Density-matrix bounds for H₂I⁺ as H1–I–H2 bends, (6e, 5o)

The model geometry is C2v, with these bond lengths in Å: each I–H 1.63. Angle: H1–I–H2 91°. From there the angle H1–I–H2 is set to θ = 75°, 90°, 105°, 120°, 135°, 150° and 165°. At each point H is the Coulomb Hamiltonian of 6 electrons in the 5 natural orbitals of a ¹A₁ CASSCF/def2-SVP (core potential on I) solution, with 10 inner orbitals (5 a₁, 1 a₂, 2 b₁, 2 b₂) kept full. This finite model is defined by its integrals in double precision, and its lower bounds say nothing about the continuum.

Orbitals at 90° (C2v labels; main atomic weights):
1 (b₁): I 5pπ
2 (a₁): σ(I–H); I 5p 64%, H 1s 34%
3 (b₂): σ(I–H); I 5p 53%, H 1s 44%
4 (b₂): σ*(I–H); H 1s 52%, I 5p 45%
5 (a₁): σ*(I–H); H 1s 54%, I 5p 31%

E(θ) is H's lowest singlet eigenvalue, in millihartree (mEh) from −297.465 hartree. The correlation energy will mean its depth below the restricted Hartree–Fock solution of H that is reached from Φ, the closed-shell determinant of these orbitals with most weight in that state. How do the lower bounds hold up along this path, and do MP2 or coupled cluster fall below them?

Energy bounds are rounded outwards (lower ones down, upper ones up), and MP2, CCSD and CCSD(T) energies towards E. The bounds' gaps, and the percentages that follow, come from the printed numbers, and are rounded up where marked ≤.

⟨H⟩ is linear in the one- and two-electron density matrices (the moments), so its minimum under conditions that every state obeys is a lower bound, here certified in interval arithmetic. The minimizing moments are called the optimum. With annihilators a, occupations n = a†a and their total N, ⟨B†B⟩ ≥ 0 for any linear combination B of monomials aa (D), a†a† (Q) or a†a (G). For aaa (T1) or a†aa (T2), the three-electron terms cancel in ⟨B†B + BB†⟩ ≥ 0. The moments are spin-invariant, and obey the sum rules ⟨X(N − 6)⟩ = ⟨XS_z⟩ = 0 for X = 1 or a†a.

Full CI gives the trial state Ψ (¹A₁), which is numerically exact, so the gaps below are the lower bounds' own slack.
θ | natural occupations | weight of Φ | correlation energy | E ≤
75° | 2.00 1.96 1.96 0.05 0.03 | 0.96 | 41.3 | −32.378
90° | 2.00 1.97 1.96 0.04 0.03 | 0.96 | 38.8 | −38.846
105° | 2.00 1.97 1.96 0.04 0.03 | 0.96 | 38.3 | −34.583
120° | 2.00 1.96 1.96 0.05 0.03 | 0.96 | 39.3 | −20.260
135° | 2.00 1.96 1.96 0.06 0.03 | 0.96 | 41.4 | 2.999
150° | 2.00 1.95 1.95 0.07 0.02 | 0.95 | 44.1 | 33.493
165° | 2.00 1.95 1.94 0.09 0.02 | 0.95 | 45.3 | 68.301

Lower bounds, with each gap as a share of the correlation energy:
θ | DQ | DQG | DQG+T1 | DQG+T1+T2
75° | −58.8 (64%) | −33.347 (2.3%) | −32.506 (0.31%) | −32.381 (0.0073%)
90° | −52.59 (35%) | −39.704 (2.2%) | −38.890 (0.11%) | −38.848 (≤ 0.0052%)
105° | −49.64 (39%) | −35.444 (2.2%) | −34.636 (0.14%) | −34.585 (≤ 0.0053%)
120° | −37.62 (44%) | −21.116 (2.2%) | −20.322 (0.16%) | −20.262 (≤ 0.0051%)
135° | −12.79 (38%) | 2.310 (1.7%) | 2.931 (0.16%) | 2.997 (≤ 0.0049%)
150° | 22.78 (24%) | 32.823 (1.5%) | 33.404 (0.20%) | 33.491 (≤ 0.0046%)
165° | 62.42 (13%) | 67.644 (1.5%) | 68.206 (0.21%) | 68.299 (≤ 0.0045%)
mean seconds | 0.01 | 0.03 | 0.04 | 0.1

Next is the DQG optimum, uncertified. An eigenvalue is the least value of a condition's mean square over B with coefficients of norm 1 (– if above −10⁻⁵).
θ | DQG gap | largest difference from Ψ's occupations | T1 eigenvalue | T2 eigenvalue | gap closed by T1
75° | 0.969 | 0.0028 | −0.0021 | −0.0039 | 87%
90° | 0.858 | 0.0014 | −0.0024 | −0.0044 | 95%
105° | 0.861 | 0.0021 | −0.0032 | −0.0055 | 94%
120° | 0.856 | 0.0028 | −0.0026 | −0.0042 | 93%
135° | 0.689 | 0.0020 | −0.0015 | −0.0022 | 90%
150° | 0.670 | 0.0022 | −0.0011 | −0.0019 | 87%
165° | 0.657 | 0.0026 | −0.0012 | −0.0021 | 86%

At 75°, where the DQG gap is largest in mEh, Ψ has the leading weights |22200⟩ 0.960, |21111⟩ 0.017, |22020⟩ 0.011 (digits are occupations of that point's natural orbitals, in order). The DQG optimum violates T2, for example on orbitals 2, 3 [σ(I–H)] and 4 [σ*(I–H)]. Take B₁ = a†₃↓a₄↑a₂↑ and B₂ = a†₂↓a₄↑a₃↑ (braces are anticommutators).
rounded mean of | Ψ | DQG
{B₁†, B₁} = n₂↑(1−n₃↓)n₄↑ + (1−n₂↑)n₃↓(1−n₄↑) = n₃↓ − n₂↑n₃↓ + n₂↑n₄↑ − n₃↓n₄↑ | 0.0149 | 0.0189
{B₂†, B₂} = (1−n₂↓)n₃↑n₄↑ + n₂↓(1−n₃↑)(1−n₄↑) | 0.0073 | 0.0057
{B₁†, B₂} = −[n₄↑ + (1−n₄↑)]a†₂↑a†₂↓a₃↓a₃↑ = −a†₂↑a†₂↓a₃↓a₃↑ | −0.0104 | −0.0117
In the last column the cross term's size exceeds the Cauchy–Schwarz limit √(0.0189×0.0057) = 0.0104. For B = B₁ + 2B₂, ⟨B†B + BB†⟩ = 0.0189 + 4×0.0057 − 4×0.0117 = −0.0051, against 0.0025 in Ψ. Alone, this 2×2 block gives E ≥ −33.075, closing 28% of the gap.

That optimum also violates T1, for example on orbitals 2, 3 [σ(I–H)] and 4 [σ*(I–H)]. Take B₁ = a₄↑a₂↓a₂↑ and B₂ = a₄↑a₃↓a₃↑.
rounded mean of | Ψ | DQG
{B₁†, B₁} = n₂↑n₂↓n₄↑ + (1−n₂↑)(1−n₂↓)(1−n₄↑) = 1 − n₂↑ − n₂↓ − n₄↑ + n₂↑n₂↓ + n₂↑n₄↑ + n₂↓n₄↑ | 0.0150 | 0.0192
{B₂†, B₂} = n₃↑n₃↓n₄↑ + (1−n₃↑)(1−n₃↓)(1−n₄↑) | 0.0074 | 0.0059
{B₁†, B₂} = [n₄↑ + (1−n₄↑)]a†₂↑a†₂↓a₃↓a₃↑ = a†₂↑a†₂↓a₃↓a₃↑ | 0.0104 | 0.0117
In the last column the cross term's size exceeds the Cauchy–Schwarz limit √(0.0192×0.0059) = 0.0106. For B = B₁ − 2B₂, ⟨B†B + BB†⟩ = 0.0192 + 4×0.0059 − 4×0.0117 = −0.0040, against 0.0030 in Ψ. Alone, this 2×2 block gives E ≥ −33.216, closing 14% of the gap.

At 90°, Ψ has the leading weights |22200⟩ 0.964, |21111⟩ 0.016, |22020⟩ 0.0080. The DQG optimum violates T1, for example on orbitals 2, 3 [σ(I–H)] and 4, 5 [σ*(I–H)]. Take B₁ = a₄↓a₄↑a₂↑ and B₂ = a₅↓a₄↑a₃↑.
rounded mean of | Ψ | DQG
{B₁†, B₁} = n₂↑n₄↑n₄↓ + (1−n₂↑)(1−n₄↑)(1−n₄↓) = 1 − n₂↑ − n₄↑ − n₄↓ + n₂↑n₄↑ + n₂↑n₄↓ + n₄↑n₄↓ | 0.0124 | 0.0172
{B₂†, B₂} = n₃↑n₄↑n₅↓ + (1−n₃↑)(1−n₄↑)(1−n₅↓) | 0.0081 | 0.0053
{B₁†, B₂} = [n₄↑ + (1−n₄↑)]a†₂↑a†₄↓a₅↓a₃↑ = a†₂↑a†₄↓a₅↓a₃↑ | −0.0099 | −0.0110
In the last column the cross term's size exceeds the Cauchy–Schwarz limit √(0.0172×0.0053) = 0.0095. For B = B₁ + 2B₂, ⟨B†B + BB†⟩ = 0.0172 + 4×0.0053 − 4×0.0110 = −0.0056, against 0.0052 in Ψ. Alone, this 2×2 block gives E ≥ −39.458, closing 29% of the gap.

That optimum also violates T2, for example on orbitals 2, 3 [σ(I–H)] and 4, 5 [σ*(I–H)]. Take B₁ = a†₅↓a₄↑a₂↓ and B₂ = a†₅↓a₅↑a₃↓.
rounded mean of | Ψ | DQG
{B₁†, B₁} = n₂↓n₄↑(1−n₅↓) + (1−n₂↓)(1−n₄↑)n₅↓ = n₅↓ + n₂↓n₄↑ − n₂↓n₅↓ − n₄↑n₅↓ | 0.0124 | 0.0171
{B₂†, B₂} = n₃↓n₅↑(1−n₅↓) + (1−n₃↓)(1−n₅↑)n₅↓ | 0.0081 | 0.0049
{B₁†, B₂} = [(1−n₅↓) + n₅↓]a†₂↓a†₄↑a₅↑a₃↓ = a†₂↓a†₄↑a₅↑a₃↓ | −0.0099 | −0.0110
In the last column the cross term's size exceeds the Cauchy–Schwarz limit √(0.0171×0.0049) = 0.0092. For B = B₁ + 2B₂, ⟨B†B + BB†⟩ = 0.0171 + 4×0.0049 − 4×0.0110 = −0.0073, against 0.0052 in Ψ. Alone, this 2×2 block gives E ≥ −39.464, closing 28% of the gap.

At 165°, Ψ has the leading weights |22200⟩ 0.947, |22020⟩ 0.019, |20220⟩ 0.016. The DQG optimum violates T2, for example on orbitals 3 [σ(I–H)] and 4, 5 [σ*(I–H)]. Take B₁ = a†₃↓a₅↑a₄↑ and B₂ = a†₄↓a₅↑a₃↑.
rounded mean of | Ψ | DQG
{B₁†, B₁} = (1−n₃↓)n₄↑n₅↑ + n₃↓(1−n₄↑)(1−n₅↑) = n₃↓ − n₃↓n₄↑ − n₃↓n₅↑ + n₄↑n₅↑ | 0.9472 | 0.9470
{B₂†, B₂} = n₃↑(1−n₄↓)n₅↑ + (1−n₃↑)n₄↓(1−n₅↑) | 0.0191 | 0.0176
{B₁†, B₂} = −[n₅↑ + (1−n₅↑)]a†₄↑a†₄↓a₃↓a₃↑ = −a†₄↑a†₄↓a₃↓a₃↑ | 0.1329 | 0.1305
In the last column the cross term's size exceeds the Cauchy–Schwarz limit √(0.9470×0.0176) = 0.1291. For B = B₁ − 7B₂, ⟨B†B + BB†⟩ = 0.9470 + 49×0.0176 − 14×0.1305 = −0.0176, against 0.0225 in Ψ. Alone, this 2×2 block, the better of two tried, gives E ≥ 67.666, closing 3.3% of the gap.

MP2, CCSD (iterated from the CISD amplitudes) and CCSD(T) are floating-point values for the same H, on the restricted Hartree–Fock solution that Φ relaxes to.
θ | HOMO–LUMO gap (hartree) | MP2 | CCSD | CCSD(T)
75° | 0.60 | −17.4 | −32.360 | −32.367
90° | 0.64 | −24.5 | −38.832 | −38.843
105° | 0.69 | −20.4 | −34.542 | −34.571
120° | 0.62 | −5.6 | −20.177 | −20.232
135° | 0.55 | 18.9 | 3.140 | 3.051
150° | 0.48 | 51.0 | 33.71 | 33.577
165° | 0.42 | 86.6 | 68.61 | 68.424
All the values shown lie above the upper bounds, and so above E.

One point's lower bound and another's upper bound enclose E(165°) − E(90°), which the trial energies put at 107.147.
conditions | at least | at most | width over that
DQG | 67.644 − (−38.846) = 106.49 | 68.301 − (−39.704) = 108.005 | 1.4%
DQG+T1 | 68.206 − (−38.846) = 107.052 | 68.301 − (−38.890) = 107.191 | 0.13%
DQG+T1+T2 | 68.299 − (−38.846) = 107.145 | 68.301 − (−38.848) = 107.149 | 0.0037%
DQG proves that 90° is the lowest of these points in this orbital space, whereas DQ cannot rule out 75° or 105°.